Ising star of six spins with a mode that stretches one bond

With Pauli matrices X, Y, Z, and no cut-off on the quanta, whose energy is the unit,
H = h + a†a + gV(a + a†), g = 1.5,
h = 0.25(X₁ + X₂ + X₃ + X₄ + X₅ + X₆) + Z₁Z₂ + Z₁Z₃ + Z₁Z₄ + Z₁Z₅ + Z₁Z₆,
V = Z₁Z₃.
Enclose the lowest energy E.

Bounds are rounded outwards (lower ones down, upper ones up). Gaps come from the printed numbers.

h has the lowest level −5.161. With |A|² = A†A, dropping |a + gV|² leaves h − 2.25V² ≥ −7.411, where
V² = 1.
The bound ignores the commutators
C = [h, V] = −0.5i(Y₁Z₃ + Z₁Y₃),
D = [V, C] = −X₁ − X₃,
C†C = 0.5 + 0.5X₁X₃.

Eigenstates have ⟨[H, Va]⟩ = ⟨(C − V)a − gV²⟩ = 0. Adding cg times this and its adjoint turns the square into |a + g(1 − c)V − gcC|², and leaves h − g²[(1 + c²)V² − c(1 − c)D + c²C†C]. Its lowest level, a lower bound on E for any c, is at least −7.401 at c = 0.02, −7.397 at 0.03, −7.394 at 0.05, −7.409 at 0.1 and −7.451 at 0.15 (near the best of eleven values tried, 20 ms in all). For c = 0.05 the operator is
h − 2.255625V² + 0.106875D − 0.005625C†C = −2.2584375 + 0.143125(X₁ + X₃) + 0.25(X₂ + X₄ + X₅ + X₆) + Z₁Z₂ + Z₁Z₃ + Z₁Z₄ + Z₁Z₅ + Z₁Z₆ − 0.0028125X₁X₃.

The adiabatic bound works with the coordinate q = (a + a†)/2 instead. The zero-point energy of an oscillator of frequency κ gives a†a ≥ (1 − κ²)q² − (1 − κ)/2, and what is left can be minimized at each q. The lowest level of h + 3qV is concave in q, so it lies above its chords, and its slope is at most 3 in size. At q = −1.75, −1.5, …, 1.75 it is at least −8.385, −7.637, −6.89, −6.145, −5.405, −4.69, −4.486, −5.161, −5.897, −6.641, −7.388, −8.135, −8.884, −9.633, −10.382. With κ = 0.1 the worst piece is −5.139 − 2.996q + 0.99q² − 0.45, at q ≈ 1.513, so E ≥ −7.856. A finer and wider grid gives −7.855 at κ = 0.1, and a coherent state at q = 1.5 gives E ≤ −7.382.

Ritz gives −6.223 with 1 quantum, −6.762 with 2, −7.228 with 4 and −7.3800 with 8. From below, E ≥ x if every 64×64 pivot Fₙ = h + n − x − (n + 1)g²VFₙ₊₁⁻¹V is positive, where a completed square shows Fₙ ≥ n/2 for large n. With that and Ritz at 26 quanta, E is in [−7.3827623, −7.3827622] (0.1 s). Relative to the shift from h's level (≈ 2.22) the gaps are 1.3% (square), 0.51% (commutator) and 21% (adiabatic).

uncertified means | h | D | C†C
lowest level at c = 0 | −5.16 | 0.30 | 0.51
at c = 0.05 | −5.15 | 0.17 | 0.50
Ritz state, with ⟨a†a⟩ ≈ 2.2 | −5.14 | 0.08 | 0.50

As g varies, with the lower bounds on the left:
g | square | commutator (c) | adiabatic (κ) | E | coherent state
0.375 | −5.302 | −5.300 (0.1) | −5.569 (0.65) | [−5.296, −5.295] | −5.294
0.75 | −5.724 | −5.718 (0.05) | −6.109 (0.35) | [−5.708, −5.707] | −5.705
1.125 | −6.427 | −6.416 (0.05) | −6.855 (0.2) | [−6.404, −6.403] | −6.401
1.5 | −7.411 | −7.394 (0.05) | −7.855 (0.1) | [−7.383, −7.382] | −7.382
2.25 | −10.224 | −10.199 (0.03) | −10.679 (0.05) | [−10.191, −10.190] | −10.188
3 | −14.161 | −14.132 (0.02) | −14.624 (0.05) | [−14.127, −14.126] | −14.126